BH⁵⁺ at a bond length of 0.25: a short moment bootstrap, with its complete proof

An electron moves around two fixed nuclei on the z axis: A, of charge 5, at z = −0.125, and B, of charge 1, at z = 0.125. The boron nucleus is A, not B. The electron's distances are a from A and b from B. E is the ground-state energy. In atomic units, without the constant Coulomb energy between A and B,
  H = −∇²/2 + V, with V = −5/a − 1/b.
A large variational calculation gives a computed E, which guides the searches but is not used in the proofs. The task is to bound E from both sides without a basis set, by a proof that can be checked by hand.

Use the prolate spheroidal coordinates λ = 4(a + b) and μ = 4(a − b), and let p = λ² − μ², so that λ ≥ 1, −1 ≤ μ ≤ 1 and V = 32μ/p − 48λ/p. The lowest state is unique and has no nodes, so it is a function of λ and μ. With Δ = ∇²,
  |∇λ|² = 64(λ² − 1)/p, |∇μ|² = 64(1 − μ²)/p, ∇λ·∇μ = 0, Δλ = 128λ/p, Δμ = −128μ/p.

Let ψ be the lowest state, ⟨X⟩ the mean of X with weight |ψ|², and g = ∇ ln ψ. For any function f, ⟨f(H − E)⟩ = 0, which after integrating by parts reads
  ⟨f|g|²/2 + f(V − E) − Δf/4⟩ = 0.
For any vector field Y, integrating by parts gives
  ⟨Y·g + div Y/2⟩ = 0,
where div(h∇v) = ∇h·∇v + hΔv. Here Y and ∇f must stay bounded near the charges, have no jumps, and grow at most like a power, so that no boundary term is left. The bootstrap keeps a few of these identities, forgets that they come from a wave function, and allows any probability distribution of the configuration and of g that satisfies them. The bound is the lowest energy of any allowed distribution. An identity that this distribution already satisfies can't improve it alone. One that it violates may not either, if other distributions tie with it. To prove a bound, add the identities with multipliers, so that f and Y become sums. Completing the square in g gives
  ⟨f(V − E) − Δf/4 + div Y/2 − |Y|²/(2f)⟩ ≤ 0, provided that f ≥ 0.
So if the function in these brackets is nowhere negative with E₀ in place of E, then (E − E₀)⟨f⟩ ≥ 0, and E ≥ E₀. “Proved” means that this was verified rigorously for all configurations by Bernstein subdivision. Proved bounds are rounded outwards, the window comes from the printed bounds, and its percentage is rounded up. Limits are for ε → 0⁺, and a vanishing probability can still add to a mean that is large there. The distributions are rounded, so they meet even the kept identities only to within about 3% of their terms.

Each round scans a list of 18 simple identities for single additions, taking each f with its matching Y. It also looks for groups, by adding all the identities up to some degree and, if they gain, dropping the least useful in turn. It sets aside additions that gain too little, are numerically doubtful, or would bring more than 6 new identities or 9 in all. Of the rest it keeps the one with the largest estimate of ln(old gap/new gap)/(n + 1), even if another has a better bound. Here n is the number of identities added, and the gap is to the computed E. Any other additions shown are picked afterwards, and only if their bounds are worse and don't nearly tie. The tests on the distributions also come afterwards, and play no part in the choice.

Start with (1) and (2):
  (1) f = 1: ⟨|g|²⟩/2 + 32⟨μ/p⟩ − 48⟨λ/p⟩ − E = 0.
  (2) Y = ∇λ: ⟨∇λ·g⟩ + 64⟨λ/p⟩ = 0.
With f = 1 and Y = 1.25∇λ, E ≥ −50 is proved.
The allowed distribution with the lowest energy is about this one (computed), which no wave function has:
  probability 1 at λ = 1/ε + 1, μ = 0 (far away, in the midplane), with g = −1.25∇λ
  probability 2.5ε at λ = 1, μ = ε − 1 (at A), with g = −1.25∇λ

Round 1. Some of the candidate identities, tested on this distribution with E = −50:
  (3) f = μ: ⟨μ|g|²⟩/2 + 32⟨μ/p⟩ − 48⟨λμ/p⟩ + 32⟨μ²/p⟩ − E⟨μ⟩ = 0.
    Here the left side is 0 − 40.0 + 60.0 + 40.0 + 0 ≈ 60.0.
  (4) Y = μ∇λ: ⟨μ∇λ·g⟩ + 64⟨λμ/p⟩ = 0.
    Here the left side is 0 − 80.0 ≈ −80.0.
  (5) Y = μ∇μ: ⟨μ∇μ·g⟩ + 32⟨1/p⟩ − 96⟨μ²/p⟩ = 0.
    Here the left side is 0 + 40 − 120 ≈ −80.
  (6) f = λ²: ⟨λ²|g|²⟩/2 + 32⟨1/p⟩ − 96⟨λ²/p⟩ − 48⟨λ³/p⟩ + 32⟨λ²μ/p⟩ − E⟨λ²⟩ = 0.
    Here the left side tends to +∞.
  (7) Y = λ²∇λ: ⟨λ²∇λ·g⟩ + 128⟨λ³/p⟩ − 64⟨λ/p⟩ = 0.
    Here the left side tends to −∞.
  (8) Y = ∇μ: ⟨∇μ·g⟩ − 64⟨μ/p⟩ = 0.
    Here the left side is 0 + 80.0 ≈ 80.0.
  (9) Y = λ∇μ: ⟨λ∇μ·g⟩ − 64⟨λμ/p⟩ = 0.
    Here the left side is 0 + 80.0 ≈ 80.0.
Adding identities to those kept so far would give (computed):
  (3) and (4): E ≥ −35.9
  (5): E ≥ −22.4
  (6) and (7): E ≥ −39.2
  (5) and (8): E ≥ −16.3
  (9): E ≥ −26.9
  (8): E ≥ −18.0
Keep (5) and (8). With f = 1 and Y = 0.69∇λ + (0.508 − 0.08μ)∇μ, E ≥ −16.28 is proved.
The allowed distribution with the lowest energy is about this one (computed), which no wave function has:
  probability 0.85 at λ = 1.96, μ = −0.58 (0.17 from A), with g = −0.69∇λ − 0.554∇μ
  probability 0.15 at λ = 1.96, μ = 1 (on the axis, 0.12 from B), with g = −0.69∇λ − 0.428∇μ

Round 2. Some of the candidate identities, tested on this distribution with E = −16.28:
  (10) Y = μ²∇μ: ⟨μ²∇μ·g⟩ + 64⟨μ/p⟩ − 128⟨μ³/p⟩ = 0.
    Here the left side is −1.92 − 5.62 − 0.70 ≈ −8.24.
  (11) Y = μ²∇λ: ⟨μ²∇λ·g⟩ + 64⟨λμ²/p⟩ = 0.
    Here the left side is −16.9 + 16.9 ≈ 0.0.
  (3) as above.
    Here the left side is −4.72 − 2.81 + 8.27 + 4.30 − 5.58 ≈ −0.54.
  (4) as above.
    Here the left side is 11.0 − 11.0 ≈ 0.0.
  (12) f = μ²: ⟨μ²|g|²⟩/2 − 32⟨1/p⟩ + 96⟨μ²/p⟩ − 48⟨λμ²/p⟩ + 32⟨μ³/p⟩ − E⟨μ²⟩ = 0.
    Here the left side is 6.3 − 9.4 + 12.9 − 12.6 + 0.2 + 7.1 ≈ 4.5.
  (13) f = λ: ⟨λ|g|²⟩/2 − 32⟨λ/p⟩ − 48⟨λ²/p⟩ + 32⟨λμ/p⟩ − E⟨λ⟩ = 0.
    Here the left side is 28.2 − 18.5 − 54.4 − 5.5 + 31.9 ≈ −18.3.
  (14) Y = λ∇λ: ⟨λ∇λ·g⟩ + 96⟨λ²/p⟩ − 32⟨1/p⟩ = 0.
    Here the left side is −73 + 109 − 9 ≈ 27.
Adding identities to those kept so far would give (computed):
  (10): E ≥ −16.13
  (11): no gain (meaning under about 1% of what is left to gain)
  (3) and (4): E ≥ −16.19
  (11) and (12): E ≥ −16.14
  (13) and (14): E ≥ −16.26
Keep (10). The optimum is near f = 1 and Y = 0.687∇λ + (0.518 − 0.0781μ − 0.0185μ²)∇μ.
The search goes on, and adds identities in two more rounds. A short proof is then sought for each round in turn, from the last back, and this is the latest round that gives one. The best bound proved along the way, by Bernstein subdivision, is E ≥ −15.961, with f = 1 + 0.002λ² − 0.039μ² and Y = (0.66684 + 0.014λ − 0.03μ²)∇λ + (0.5219 − 0.1155μ − 0.04μ²)∇μ.

No short proof is found for E₀ = −16.15, so settle for E₀ = −16.18. Try larger and larger scales for the multipliers, rounding them to whole numbers one at a time and optimizing the rest again. The shortest proof found has f = 100 and Y = 69∇λ + (52 − 8μ − 2μ²)∇μ. Then
  Δf = 0
  div Y = −128(4 − 69λ + 54μ − 12μ² − 4μ³)/p
  |Y|² = 304704(λ² − 1)/p + 64(1 − μ²)(52 − 8μ − 2μ²)²/p
  U = f(V − E₀) − Δf/4 + div Y/2 = 2(809p − 64(2 + 3λ + 2μ − 6μ² − 2μ³))/p
No term of f is negative, so it remains to show that 2fU ≥ |Y|². Multiply by D = λ² − μ², which is positive:
  2DU = −512 − 768λ − 512μ + 3236λ² − 1700μ² + 512μ³
  D|Y|² = −131648 − 53248μ + 304704λ² − 182272μ² + 55296μ³ + 9472μ⁴ − 2048μ⁵ − 256μ⁶
  N = D(2fU − |Y|²) = 80448 − 76800λ + 2048μ + 18896λ² + 12272μ² − 4096μ³ − 9472μ⁴ + 2048μ⁵ + 256μ⁶
N/(Df²) is lowest near λ = 2.1, μ = −0.08, so try simple squares, including some that are small there, along with factors that can't be negative in any configuration, and choose among them by linear programming:
  N = 15264(2 − λ)² + 2624(7 − 3λ)²/7 + 6400μ²(1 − μ²) + 1024(1 + μ)³(1 − μ) + 2048μ²(1 − μ)(1 − μ²) + 1808λ²/7 + 3824μ² + 256μ⁶
In the final forms, every term is a product of squares and of factors that are nonnegative in the allowed ranges, so N ≥ 0 everywhere, and E ≥ −16.18.

For an upper bound, try ψ = P exp(−S), with S = αλ and P a polynomial. With the parameters optimized (computed), a constant polynomial gives −14.211.
For one more term in it, 10 candidates are tried. The best, and a few of those that do clearly worse, would give:
  μ: −15.778
  μ³: −14.964
  λμ²: −14.232
  μ⁴: −14.233
  λμ: −15.222
Keep μ.
The other nine are tried for the next term, and are listed in the same way:
  μ²: −15.914
  λμ: −15.778
  μ⁴: −15.883
  λ²μ²: −15.814
Keep μ².

Take S = 9λ/13 and P = 11 − 6μ + 2μ². By the variational principle E ≤ ⟨WP² + |∇P|²/2⟩/⟨P²⟩, where ⟨X⟩ is now the mean of X with weight exp(−2S). Here
  W = V + ΔS/2 − |∇S|²/2 = 16(162 − 39λ + 338μ − 162λ²)/(169p)
  P² = 121 − 132μ + 80μ² − 24μ³ + 4μ⁴
  |∇P|²/2 = 128(9 − 12μ − 5μ² + 12μ³ − 4μ⁴)/p
The volume element is proportional to λ² − μ², with μ from −1 to 1 and λ from 1 to ∞. Every integrand is then a polynomial times exp(−kλ), and the integrals Aₙ of λⁿ exp(−kλ) obey Aₙ = A₀ + nAₙ₋₁/k.
With the exact means, ⟨P²⟩ ≈ 146.116 and ⟨WP² + |∇P|²/2⟩ ≈ −2325.07, which proves E ≤ −15.912.

Together, −16.18 ≤ E ≤ −15.912, a window of 0.268. The continuum starts at 0, so the state is bound, and the window is at most 1.7% of its binding energy.